How densely can bosons fill a Landau level with some angular momenta forbidden?

Two species of bosons, in equal numbers, occupy one Landau level of the infinite plane, with magnetic length 1, and m is a pair's relative angular momentum. We bound the greatest filling ν, in particles per flux quantum, at which (a) no like pair has m = 0, and no unlike pair m = 0; (b) no like pair has m = 0 or 2, and no unlike pair m = 0 or 2; (c) no like pair has m = 0 or 4, and no unlike pair m = 0, 1 or 2.

Ceilings on ν are rounded up, and ratios come from the printed numbers.

A particle has on average aₘ ≥ 0 partners of relative angular momentum m in its own species, and bₘ ≥ 0 in the other. The guiding centres Rⱼ have three nonnegative structure factors s = ⟨|Σⱼσⱼ exp(ik·Rⱼ)|²⟩/N, averaged over angles. In s₊, σ = 1 and the mean density's peak is removed; in s₋, σ = ±1 by species; and in sₓ, σ flips the species. With [f] = ∫s f exp(−x/2) dx, x = k² and Laguerre's Lₘ(x),

aₘ = ν − 2(−1)ᵐ + ([Lₘ]₊ + [Lₘ]₋)/2, bₘ = ν + ([Lₘ]₊ − [Lₘ]₋)/2, [Lₘ]ₓ = (−1)ᵐ(2 + bₘ).

The last relation holds because swapping a pair's labels is, by the statistics, swapping its positions. Likewise aₘ = 0 for odd m. A nonnegative function has a nonnegative moment, and adding amplitudes until only ν is left caps ν. Interval arithmetic proves each inequality for all x ≥ 0.

(a) a₀ = b₀ = 0. Halperin's state, with powers 2 (like) and 1 (unlike), reaches ν = 2/3.
W₊ = L₀ ≥ 0

So 0 ≤ [W₊]₊ = 2 − 2ν, and ν ≤ 1.0000.

(b) a₀ = a₂ = b₀ = b₂ = 0. Halperin's state, with powers 4 (like) and 3 (unlike), reaches ν = 2/7.
W₊ = 0.5265L₀ + 0.2195L₁ + 0.216L₂ + 0.057L₃ − 0.008L₄ − 0.011L₅ = 1 − 0.7355x + 0.229x²/2 + 0.085x³/6 − 0.063x⁴/24 + 0.011x⁵/120 ≥ 0
W₋ = 0.1385L₀ + 0.0725L₁ + 0.043L₂ + 0.019L₃ + 0.008L₄ − 0.001L₅ = 0.28 − 0.2425x + 0.138x²/2 − 0.041x³/6 + 0.003x⁴/24 + 0.001x⁵/120 ≥ 0
Y = 0.28L₀ + 0.147L₁ + 0.086L₂ + 0.038L₃ + 0.016L₄ = 0.567 − 0.497x + 0.296x²/2 − 0.102x³/6 + 0.016x⁴/24 ≥ 0

x | 0.5 | 1 | 2 | 2.7 | 2.9 | 4 | 7 | 10
W₊ | 0.662 | 0.391 | 0.061 | 0.001 | 0.009 | 0.219 | 1.559 | 2.178
W₋ | 0.175 | 0.100 | 0.019 | 0.002 | 0.001 | 0.017 | 0.060 | 0.005
Y | 0.353 | 0.202 | 0.040 | 0.005 | 0.003 | 0.030 | 0.110 | 0.064

So 0 ≤ [W₊]₊ + [W₋]₋ + [Y]ₓ + 0.01b₅ = 1.53 − 2ν, and ν ≤ 0.7650.

(c) a₀ = a₄ = b₀ = b₁ = b₂ = 0. Halperin's state, with powers 6 (like) and 3 (unlike), reaches ν = 2/9.
W₊ = 0.821L₀ + 0.172L₁ + 0.017L₂ − 0.0105L₃ + 0.0005L₄ = 1 − 0.1765x − 0.0115x²/2 + 0.0085x³/6 + 0.0005x⁴/24 ≥ 0
W₋ = 0.05L₀ − 0.023L₁ − 0.017L₂ − 0.0095L₃ + 0.0015L₄ = 0.002 + 0.0795x − 0.0365x²/2 + 0.0035x³/6 + 0.0015x⁴/24 ≥ 0
Y = 0.002L₀ − 0.001L₁ + 0.001L₂ + 0.001L₄ = 0.003 − 0.005x + 0.007x²/2 − 0.004x³/6 + 0.001x⁴/24 ≥ 0

x | 0.5 | 1.2 | 2 | 4 | 6.8 | 7.4 | 10 | 15
W₊ | 0.910 | 0.782 | 0.636 | 0.298 | 0.024 | 0.016 | 0.285 | 2.895
W₋ | 0.037 | 0.072 | 0.094 | 0.081 | 0.016 | 0.015 | 0.180 | 2.221
Y | 0.001 | 0.001 | 0.002 | 0.007 | 0.010 | 0.012 | 0.053 | 0.575

So 0 ≤ [W₊]₊ + [W₋]₋ + [Y]ₓ + 0.001b₃ = 1.498 − 2ν, and ν ≤ 0.7490.

Optimized ceilings on ν follow, first from the pair constraints up to a given m, and last with one group of them left out.

Constraints | (a) | (b) | (c) | Time
m ≤ 1 | 1.0000 | – | – | 0.02 s
m ≤ 2 | – | 1.0001 | – | 0.06 s
m ≤ 3 | 1.0000 | 1.0001 | – | 0.08 s
m ≤ 4 | – | – | 0.7288 | 0.08 s
m ≤ 5 | 0.9565 | 0.7527 | 0.6961 | 0.1 s
m ≤ 7 | 0.9397 | 0.7078 | 0.6949 | 0.2 s
m ≤ 11 | 0.9342 | 0.6874 | 0.6918 | 0.3 s
m ≤ 15 | 0.9340 | 0.6817 | 0.6894 | 0.3 s
m ≤ 19 | 0.9334 | 0.6810 | 0.6893 | 0.6 s
m ≤ 19 without the statistics' zeros | 1.0001 | 1.0001 | 1.0001 | –
m ≤ 19 without aₘ ≥ 0 | 0.9343 | 0.6923 | 0.6930 | –
m ≤ 19 without bₘ ≥ 0 | 0.9858 | 0.7604 | 0.7005 | –
m ≤ 19 without sₓ ≥ 0 | 0.9873 | 0.7513 | 0.6893 | –

So the greatest filling lies (a) between 2/3 and 0.9334, a ratio of 1.40; (b) between 2/7 and 0.6810, a ratio of 2.38; (c) between 2/9 and 0.6893, a ratio of 3.10. With pair constraints alone, the relaxations' optima begin with these uncertified amplitudes, where 0 means under 0.0005:

m | 0 | 1 | 2 | 3 | 4 | 5 | 6 | 7 | 8 | 9
(a) aₘ | 0 | 0 | 1.91 | 0 | 1.58 | 0 | 4.78 | 0 | 0 | 0
(a) bₘ | 0 | 2.84 | 0.95 | 0 | 0.81 | 0 | 2.36 | 0 | 0 | 0.73
(b) aₘ | 0 | 0 | 0 | 0 | 3.40 | 0 | 0.93 | 0 | 2.98 | 0
(b) bₘ | 0 | 2.22 | 0 | 0.17 | 1.70 | 0 | 0.47 | 0.48 | 1.48 | 0
(c) aₘ | 0 | 0 | 5.45 | 0 | 0 | 0 | 2.04 | 0 | 8.05 | 0
(c) bₘ | 0 | 0 | 0 | 0 | 0 | 0 | 0 | 0 | 0 | 0